When does a star of 30 + 30 relativistic bosons with masses 1 and 4 collapse?

In the 3D continuum, H = Σ √(pᵢ² + mᵢ²) − GΣ mᵢmⱼ/rᵢⱼ, with ħ = c = 1. The bosons are 30 of mass 1 (A) and 30 of mass 4 (B). Bound G*, the coupling beyond which H has no lower bound.

Final and intermediate bounds are rounded outwards (lower ones down, upper ones up), with each t rounded up. Gaps come from the printed bounds.

1. Sharing out the pairs. By Kato's inequality, √(p² + m²) ≥ |p| ≥ 2/(πr) about any point. Split each pair's attraction between its two ends, and call a particle's total its load. Then H ≥ 0 if G times every load is at most 2/π. In units of G, the strengths total 435 for AA, 6960 for BB and 3600 for AB.
Split evenly, each A carries (435 + 0.5·3600)/30 = 74.5 and B carries (6960 + 0.5·3600)/30 = 292. So G* ≥ 2/(π·292) ≥ 0.002180.
If A takes all of AB, each A carries (435 + 3600)/30 = 134.5 and B carries (6960)/30 = 232. So G* ≥ 2/(π·232) ≥ 0.002744.

2. A collapsing state. √(p² + m²) ≤ |p| + m, and e^(−ar) has ⟨|p|⟩ = 8a/(3π). Clouds from e^(−ar) and e^(−br) have ⟨1/r₁₂⟩ = ab(a² + 3ab + b²)/(a + b)³, which is 5a/8 at a = b. Put A in a state so wide that only its rest mass counts and B in e^(−λr). The kinetic energy is at most the rest mass plus 240λ/(3π). The attraction is Gλ times 6960·5·1/8 = 4350. If that wins, ⟨H⟩ → −∞ as λ grows, so G* ≤ 240/(3π·4350) ≤ 0.005854.

Result: 0.002744 ≤ G* ≤ 0.005854. Relative to the upper bound, 0.005854, the gaps are 62.8% (even split) and 53.1% (tuned split).

Below collapse, use √(p² + m²) ≥ t|p| + m√(1 − t²) with t ≥ πG·load/2, so that t|p| cancels each load. From above, ⟨√(p² + m²)⟩ ≤ √(⟨p²⟩ + m²). At G = 0.002, t = 0.423, 0.729 puts the lowest energy above 30·√(1 − 0.423²) + 120·√(1 − 0.729²) ≥ 109.32. Step 2's state at λ = 1.2 puts it below 30 + 30·√(1.2² + 4²) − 0.002·1.2·4350 ≤ 144.85, against the rest mass 150.

Second case. The bosons are 30 of mass 1 (A) and 30 of mass 10 (B).

1. Sharing out the pairs. In units of G, the strengths total 435 for AA, 43500 for BB and 9000 for AB.
Split evenly, each A carries (435 + 0.5·9000)/30 = 164.5 and B carries (43500 + 0.5·9000)/30 = 1600. So G* ≥ 2/(π·1600) ≥ 0.0003978.
If A takes all of AB, each A carries (435 + 9000)/30 = 314.5 and B carries (43500)/30 = 1450. So G* ≥ 2/(π·1450) ≥ 0.0004390.

2. A collapsing state. Put A in a state so wide that only its rest mass counts and B in e^(−λr). The kinetic energy is at most the rest mass plus 240λ/(3π). The attraction is Gλ times 43500·5·1/8 ≥ 27187. If that wins, ⟨H⟩ → −∞ as λ grows, so G* ≤ 240/(3π·27187) ≤ 0.0009367.

Result: 0.0004390 ≤ G* ≤ 0.0009367. Relative to the upper bound, 0.0009367, the gaps are 57.5% (even split) and 53.1% (tuned split).

At G = 0.0003, t = 0.149, 0.684 puts the lowest energy above 30·√(1 − 0.149²) + 300·√(1 − 0.684²) ≥ 248.5. Step 2's state at λ = 2.8 puts it below 30 + 30·√(2.8² + 10²) − 0.0003·2.8·27187 ≤ 318.8, against the rest mass 330.

Third case. The bosons are 30 of mass 3 (A) and 30 of mass 10 (B).

1. Sharing out the pairs. In units of G, the strengths total 3915 for AA, 43500 for BB and 27000 for AB.
Split evenly, each A carries (3915 + 0.5·27000)/30 = 580.5 and B carries (43500 + 0.5·27000)/30 = 1900. So G* ≥ 2/(π·1900) ≥ 0.0003350.
If A takes all of AB, each A carries (3915 + 27000)/30 ≤ 1031 and B carries (43500)/30 = 1450. So G* ≥ 2/(π·1450) ≥ 0.0004390.

2. A collapsing state. Put A in e^(−λr) and B in e^(−7λr). The kinetic energy is at most the rest mass plus 1920λ/(3π). The attraction is Gλ times 3915·5·1/8 + 43500·5·7/8 + 27000·7·(1² + 3·7 + 7²)/8³ ≥ 218960. If that wins, ⟨H⟩ → −∞ as λ grows, so G* ≤ 1920/(3π·218960) ≤ 0.0009304.

Result: 0.0004390 ≤ G* ≤ 0.0009304. Relative to the upper bound, 0.0009304, the gaps are 64.0% (even split) and 52.8% (tuned split).

At G = 0.0003, t = 0.486, 0.684 puts the lowest energy above 90·√(1 − 0.486²) + 300·√(1 − 0.684²) ≥ 297.5. Step 2's state at λ = 0.44 puts it below 30·√(0.44² + 3²) + 30·√(3.08² + 10²) − 0.0003·0.44·218960 ≤ 376.0, against the rest mass 390.